A particle in a wavy disc with the harmonics 3 and 4

A hard wall follows (1.5ρ cos t, ρ sin t), with ρ = 1 + 0.05 cos 3t + 0.1 cos 4t. Bound the lowest eigenvalue λ of the continuum −∇² inside.

Bounds, including those on the sums u and v, are rounded outwards (lower ones down, upper ones up). Percentages come from the printed bounds.

The area is 1.509375π, so Faber–Krahn gives λ ≥ 3.831. In polar coordinates, these two sums solve −∇²ψ = k²ψ exactly, for k = 2.02 and 2.12:

u = J₀(2.02r) − 0.07 J₁(2.02r) cos θ + 0.36 J₂(2.02r) cos 2θ + 0.24 J₃(2.02r) cos 3θ + 1.5 J₄(2.02r) cos 4θ
v = J₀(2.12r) − 0.16 J₁(2.12r) cos θ + 0.27 J₂(2.12r) cos 2θ + 0.06 J₃(2.12r) cos 3θ + 1.1 J₄(2.12r) cos 4θ

Along the part of the wall that symmetry doesn't repeat, with each term rounded to four decimals and left out if that gives zero:

t | r, θ | u on the wall | v on the wall
0° | 1.725, 0.0° | −0.3779 − 0.0101 + 0.1658 + 0.0923 + 0.3031 = 0.1732 | −0.3965 − 0.0115 + 0.1176 + 0.0243 + 0.2515 = −0.0146
15° | 1.597, 10.1° | −0.3271 − 0.0173 + 0.1629 + 0.0719 + 0.1866 = 0.0770 | −0.3619 − 0.0291 + 0.1193 + 0.0192 + 0.1565 = −0.0960
30° | 1.322, 21.1° | −0.1296 − 0.0294 + 0.1247 + 0.0269 + 0.0139 = 0.0065 | −0.1864 − 0.0610 + 0.0957 + 0.0074 + 0.0119 = −0.1324
45° | 1.102, 33.7° | 0.0957 − 0.0322 + 0.0554 − 0.0077 − 0.0525 = 0.0587 | 0.0359 − 0.0710 + 0.0437 − 0.0021 − 0.0455 = −0.0390
60° | 1.031, 49.1° | 0.1764 − 0.0261 − 0.0191 − 0.0288 − 0.0565 = 0.0459 | 0.1182 − 0.0584 − 0.0151 − 0.0081 − 0.0492 = −0.0126
75° | 1.056, 68.1° | 0.1475 − 0.0147 − 0.0992 − 0.0330 + 0.0027 = 0.0033 | 0.0886 − 0.0328 − 0.0785 − 0.0093 + 0.0023 = −0.0297
90° | 1.100, 90.0° | 0.0982 − 0.1438 + 0.0740 = 0.0284 | 0.0384 − 0.1133 + 0.0641 = −0.0108
105° | 1.130, 111.9° | 0.0651 + 0.0142 − 0.1067 + 0.0387 + 0.0034 = 0.0147 | 0.0049 + 0.0311 − 0.0839 + 0.0108 + 0.0030 = −0.0341
120° | 1.146, 130.9° | 0.0479 + 0.0246 − 0.0214 + 0.0369 − 0.0817 = 0.0063 | −0.0124 + 0.0538 − 0.0168 + 0.0103 − 0.0706 = −0.0357
135° | 1.192, 146.3° | −0.0019 + 0.0302 + 0.0599 + 0.0092 − 0.0687 = 0.0287 | −0.0621 + 0.0652 + 0.0467 + 0.0026 − 0.0593 = −0.0069
150° | 1.322, 158.9° | −0.1296 + 0.0294 + 0.1247 − 0.0269 + 0.0139 = 0.0115 | −0.1864 + 0.0610 + 0.0957 − 0.0074 + 0.0119 = −0.0252
165° | 1.493, 169.9° | −0.2656 + 0.0229 + 0.1642 − 0.0646 + 0.1531 = 0.0100 | −0.3111 + 0.0433 + 0.1228 − 0.0175 + 0.1295 = −0.0330
180° | 1.575, 180.0° | −0.3153 + 0.0188 + 0.1743 − 0.0816 + 0.2356 = 0.0318 | −0.3526 + 0.0327 + 0.1283 − 0.0219 + 0.1981 = −0.0154

A fine grid with a bound on the second derivative proves u ≥ 0.0019 and v ≤ −0.0063 on the whole wall. As v(0) = 1, a nodal domain of v lies inside, so λ ≤ 2.12² = 4.4944. If u were negative somewhere inside, that nodal domain would have the level 2.02², and so by Faber–Krahn an area of at least 1.417π. For r ≤ 0.35, |Jₘ(x)| ≤ (x/2)ᵐ/m! gives u ≥ J₀(0.707) − 0.050 > 0. The remaining area 1.386875π is too small. So u is positive, and by Barta λ ≥ 2.02² = 4.0804. Linear programs for the coefficients, which must leave a margin for the gaps in the grid, give:

highest order | lower | upper | gap/upper | time
0 | 1.94 | 5.45 | 64% | 0.2 s
1 | 2.11 | 4.90 | 57% | 0.2 s
2 | 3.33 | 4.85 | 31% | 0.3 s
4 | 4.10 | 4.43 | 7.4% | 0.4 s
7 | 4.12 | 4.39 | 6.2% | 0.9 s
11 | 4.210 | 4.296 | 2.0% | 1.4 s
17 | 4.237 | 4.269 | 0.75% | 2.1 s

The best lower bound, 4.237, beats Faber–Krahn by 11%.